The equation of state of the Hubbard model with correlated hopping on a chain with four-rings and three sites per cell

Spin-½ electrons move on an infinite one-dimensional lattice with sites A, B and C in each cell. Each cell's bonds, with the far end's cell offset in brackets, are of three types:
  α: A–B, A–C
  β: A–A(1)
  γ: B–C(1)
Coordination numbers are 4 for A, and 2 for B and C.

  H = Σ_bonds [−t T_ij + κ(X_ij + X_ji)] + Σ_sites U d_i,

with T_ij = Σ_σ (c†_iσ c_jσ + h.c.), n_i = n_i↑ + n_i↓, d_i = n_i↑ n_i↓ and X_ij = Σ_σ (c†_iσ c_jσ + h.c.) n_i,−σ. Here t = 1, κ = 0.8 and U = 12. Let e(n) be the ground-state energy per site at n electrons per site. What do bounds on it prove about the chemical potential, the charge gap at n = 1/3 and phase separation?

Bounds are rounded outwards (lower ones down, upper ones up), the lines' intercepts down and trial values Φ up; a tiny safety margin can shift even round values. Percentages come from the printed numbers.

Lower bounds come from Anderson's argument. In a symmetry-averaged state equivalent terms have equal means, so one cell of H − μ Σ n_i has the same mean as any cluster operator h with the same total coefficient for each type of term. That mean is at least the lowest level of h over all particle numbers. The equivalent sites are B ~ C. The coefficients are optimized on the sites A0 B0 A1 C1, and then on A0 B0 A1 B1 C1 A2 C2, there with T_ij and S_i·S_j allowed on further pairs (S_i the spin at i), in 2 s a point. Sites are named by position, so B1 is site B of cell 1. Upper bounds are from matrix-product states of bond dimension up to 56. The gap between the two is given relative to the energy that the upper bound gains over uncorrelated sites, filled at random so as to minimize just the on-site terms.

At n = 1/3, with sites numbered from 1 as listed, the coefficients on four sites, at μ = −1.11, round to
  h = −2(T_12 + T_34)/2 − T_13 − T_24 + 1.6(X_12 + X_34)/2 + 1.6(X_21 + X_43)/2 + 1.6(X_13 + X_31)/2 + 1.6(X_24 + X_42)/2 + 12(d_1 + d_3)/2 + 24(d_2 + d_4)/2 + 1.11(n_1 + n_3)/2 + 2.22(n_2 + n_4)/2.
With 0, 1, 2, … electrons the lowest levels are about 0.00, −1.205, −1.207, 0.46, 3.27, 9.22, 16.31, 28.90, 42.66. The proved minimum gives e ≥ [−1.2070 − 1.11]/3 ≥ −0.7724. A separate certificate, not shown, has less rounded coefficients, and its own minimum over all particle numbers gives −0.7721.

The table's other lower bounds, including all those on 7 sites, come from separate certificates that are not shown. Unless stated otherwise, what follows uses the better lower bound in each row. Each certificate holds at every density, as a line of slope μ below e(n).
n | lower bound, 4 sites | lower bound, 7 sites | upper bound | uncorrelated sites | gap | the better bound's line
1/6 | −0.5001 | −0.4587 | −0.4293 | 0 | 6.8% | −0.1366 − 1.933n
1/3 | −0.7721 | −0.7019 | −0.6633 | 0 | 5.8% | −0.4716 − 0.691n
2/3 | −0.7718 | −0.6725 | −0.6506 | 0 | 3.4% | −1.3985 + 1.089n
1 | −0.0189 | −0.0119 | −0.0113 | 0 | 5.3% | −5.1739 + 5.162n
4/3 | 3.5359 | 3.5947 | 3.6074 | 4.0000 | 3.2% | −11.5267 + 11.341n
5/3 | 7.5356 | 7.5778 | 7.6013 | 8.0000 | 5.9% | −13.1206 + 12.419n
11/6 | 9.6999 | 9.7245 | 9.7422 | 10.0000 | 6.9% | −14.4132 + 13.166n
Exactly, e(0) = 0 and e(2) = 12.

Since e is convex, its slopes on either side of n lie between those of any chords to a lower and a higher density. The best chords give:
  n = 1/6: μ ≥ (−0.4587 − 0)/(1/6) ≥ −2.76 and μ ≤ (−0.6633 + 0.4587)/(1/6) ≤ −1.22
  n = 1/3: μ ≥ (−0.7019 + 0.4293)/(1/6) ≥ −1.64 and μ ≤ (−0.6506 + 0.7019)/(1/3) ≤ 0.16
  n = 2/3: μ ≥ (−0.6725 + 0.6633)/(1/3) ≥ −0.03 and μ ≤ (−0.0113 + 0.6725)/(1/3) ≤ 1.99
  n = 1: μ ≥ (−0.0119 + 0.6506)/(1/3) ≥ 1.91 and μ ≤ (3.6074 + 0.0119)/(1/3) ≤ 10.86
  n = 4/3: μ ≥ (3.5947 + 0.0113)/(1/3) ≥ 10.81 and μ ≤ (7.6013 − 3.5947)/(1/3) ≤ 12.02
  n = 5/3: μ ≥ (7.5778 − 3.6074)/(1/3) ≥ 11.91 and μ ≤ (9.7422 − 7.5778)/(1/6) ≤ 12.99
  n = 11/6: μ ≥ (9.7245 − 7.6013)/(1/6) ≥ 12.73 and μ ≤ (12 − 9.7245)/(1/6) ≤ 13.66
The charge gap at n = 1/3, the jump of the slope, is at most 0.16 + 1.64 = 1.8. Chords cannot show that it is positive.

If two densities coexist, e is linear between them. That rules out these pairs, and any that enclose them:
  0 and 1/3: mixed with weights 1/2 and 1/2, they have energy at least −0.3510, but e(1/6) ≤ −0.4293;
  1/6 and 2/3: mixed with weights 2/3 and 1/3, they have energy at least −0.5300, but e(1/3) ≤ −0.6633;
  1/3 and 1: mixed with weights 1/2 and 1/2, they have energy at least −0.3569, but e(2/3) ≤ −0.6506;
  2/3 and 4/3: mixed with weights 1/2 and 1/2, they have energy at least 1.4611, but e(1) ≤ −0.0113;
  1 and 5/3: mixed with weights 1/2 and 1/2, they have energy at least 3.7829, but e(4/3) ≤ 3.6074;
  4/3 and 11/6: mixed with weights 1/3 and 2/3, they have energy at least 7.6812, but e(5/3) ≤ 7.6013;
  5/3 and 2: mixed with weights 1/2 and 1/2, they have energy at least 9.7889, but e(11/6) ≤ 9.7422.

At a given μ the density minimizes e − μn. A line a + sn and a trial value Φ of e − μn then require a + (s − μ)n ≤ Φ.
  At μ = 1 the state with n = 2/3 reaches −1.3172, so n ≥ (−1.3172 + 0.4716)/(−0.691 − 1) ≥ 0.50 and n ≤ (−1.3172 + 1.3985)/(1.089 − 1) ≤ 0.92.
  At μ = 4 the state with n = 1 reaches −4.0113, so n ≥ (−4.0113 + 1.3985)/(1.089 − 4) ≥ 0.89 and n ≤ (−4.0113 + 5.1739)/(5.162 − 4) ≤ 1.01.
  At μ = 7 the state with n = 1 reaches −7.0113, so n ≥ (−7.0113 + 5.1739)/(5.162 − 7) ≥ 0.99 and n ≤ (−7.0113 + 11.5267)/(11.341 − 7) ≤ 1.05.
  At μ = 10 the state with n = 1 reaches −10.0113, so n ≥ (−10.0113 + 5.1739)/(5.162 − 10) ≥ 0.99 and n ≤ (−10.0113 + 11.5267)/(11.341 − 10) ≤ 1.14.